Error bounds on the occupation of 14a′ in trimethylborane

Trimethylborane, C₃H₉B, has the SMILES CB(C)C, whose order numbers its heavy atoms. The conformer taken has these (x, y, z) in Å and their images under x → −x: C1 (0, 0.95, 1.27), B2 (0, 0, 0), C3 (0, 0.62, −1.45), C4 (0, −1.57, 0.19), H on C1 (−0.87, 1.62, 1.23), H on C1 (0, 0.44, 2.24), H on C3 (0.87, 0.26, −2.02), H on C3 (0, 1.72, −1.49), H on C4 (0.87, −1.88, 0.78), H on C4 (0, −2.15, −0.74). Ĥ is the Coulomb Hamiltonian of 6 electrons (26 more are frozen) in 9 orbitals: 11a′² 12a′² 13a′² of Hartree–Fock (RHF) in cc-pVDZ, and the span of their 6 most occupied MP2 natural virtuals. Its rounded integrals define a finite-basis problem, not the continuum one. Energies are in mEh, with totals counted from E(RHF) = −143.555 Eh. The Fock levels are 11a′ −509 (50% on H), 12a′ −436 (34% on C3), 13a′ −433 (31% on C1), 14a′ 597, 15a′ 607, 16a′ 690 (47% on H), 17a′ 748 (51% on B2), 18a′ 754 and 19a′ 756. Percentages are uncertified weights of orbitals on atoms (all H together) and, below, of vectors in excitations i → a of the RHF determinant (only the largest are listed).

ψ is the lowest of 2520 ¹A′ states (in Cs), and A is the occupation of 14a′, the number of electrons in that orbital. Operators are projected on these states. Enclose ⟨A⟩ in ψ from the means E, a and standard deviations σ, Δ of Ĥ, A in trial states φ: the normalized Møller–Plesset wavefunctions through a given order. A sharp floor under the second level may be used. Bounds are rounded outwards. Widths are taken from the printed bounds; other table entries, intermediate steps and diagnostics use unrounded values.

As an exception, ratios quoted in the text come from the printed numbers. Bounds on sin θ are rounded up, and the worst-case cos θ down.

The one-electron matrix of A has the rounded eigenvalues 0 (×8), 1. Filling the unrounded ones from either end with 3 pairs gives A₋ = 0 ≤ A ≤ A₊ = 2. The determinant is an eigenstate of A, with Δ = 0, and its σ² = 197² is 8.9% 12a′² → 19a′², 8.3% 12a′ 13a′ → 18a′ 19a′ and 7.3% 13a′² → 18a′². The second ¹A′ level (49% 12a′ → 14a′), rounded down, is β = 699. A verified Cholesky factorization of Ĥ − β plus a rank-one term proves that only ψ lies below it (this step needs the whole matrix, and is not timed below).

Write ψ = φ cos θ + χ sin θ, with χ ⊥ φ. Any admixture of levels above β adds to the spread of φ's energy, so (Temple, Eckart) tan θ ≤ σ/(β − E), which for order 1 is 45.40/(699 + 20.5): at worst, sin θ = 0.0630 and cos θ = 0.9980. If B ⪰ 0 has mean b in φ, Cauchy–Schwarz gives ⟨B⟩ ≥ ⟨ψ|B|φ⟩²/b ≥ (b cos θ − Δ sin θ)²/b for a positive bracket (Weinhold). Here a = 0.003 and Δ = 0.06601. For B = A the bracket is 0.003×0.9980 − 0.06601×0.0630 = −0.001, which adds nothing to A₋. For B = 2 − A the bracket is 1.997×0.9980 − 0.06601×0.0630 = 1.989, so ⟨A⟩ ≤ 2 − 1.989²/1.997 < 0.020.

The same steps for each trial state, with the milliseconds taken to find it, give:
φ | dimension | ms | E | σ | a | Δ | sin θ ≤ | lower | upper
RHF | 1 | <0.1 | 0.0 | 197 | 0.000 | 0 | 0.272 | A₋ | 0.15
order 1 | 190 | 5 | −20.5 | 45.4 | 0.003 | 0.0660 | 0.0630 | A₋ | 0.020
order 2 | 1715 | 10 | −21.5 | 12.4 | 0.0043 | 0.0804 | 0.0172 | 0.0019 | 0.0077
order 3 | 2520 | 14 | −21.6 | 3.53 | 0.0047 | 0.0839 | 0.00491 | 0.0038 | 0.0056
order 4 | 2520 | 19 | −21.6 | 1.02 | 0.00476 | 0.0848 | 0.00143 | 0.00452 | 0.00501
order 6 | 2520 | 28 | −21.6 | 0.0889 | 0.004795 | 0.0850 | 0.000124 | 0.004773 | 0.004816

The width at order 6 is 0.90% of 0.00480, the distance from RHF's 0 to the uncertified true 0.00480.

Diagonalization (uncertified) gives E₀ = −21.62 and ⟨A⟩ = 0.0047968, and locates the slack. For some of the trial states, the table compares the bound on sin θ that an exact E₀ would allow with the true value, and then shows what the error χ is made of and how much it changes ⟨A⟩:
φ | E − E₀ | Eckart's √((E − E₀)/(β − E₀)) | true sin θ | χ | cosine of χ and (A − a)φ | linear term, sin 2θ ⟨χ, Aφ⟩ | ⟨A⟩ − a
order 1 | 1.1 | 0.040 | 0.026 | 88% doubles | 0.49 | 0.0017 | 0.0020
order 2 | 0.079 | 0.011 | 0.0066 | 76% doubles | 0.48 | 0.00051 | 0.00054
order 3 | 0.0060 | 0.0029 | 0.0018 | 66% doubles | 0.45 | 0.00014 | 0.00014
order 4 | 0.00049 | 0.00083 | 0.00051 | 56% doubles | 0.40 | 3.4×10⁻⁵ | 3.4×10⁻⁵

At order 2, the bound on sin θ is 2.6 times the truth: it allows for an error only 721 above E₀, while the root-mean-square excitation is 1870.

With order 6's sin θ ≤ 0.000124, other observables are bounded too:
observable | range | RHF | a | Δ | lower | upper
B2–C4 midpoint density, the density of all electrons halfway between those nuclei (in a₀⁻³) | [0.099, 0.315] | 0.2125 | 0.211913 | 0.0741 | 0.211894 | 0.211932
electron repulsion, Σ1/r_ij over pairs of the 6 active electrons (in Eh) | [3.39, 6.96] | 4.2915 | 4.25100 | 0.460 | 4.25088 | 4.25112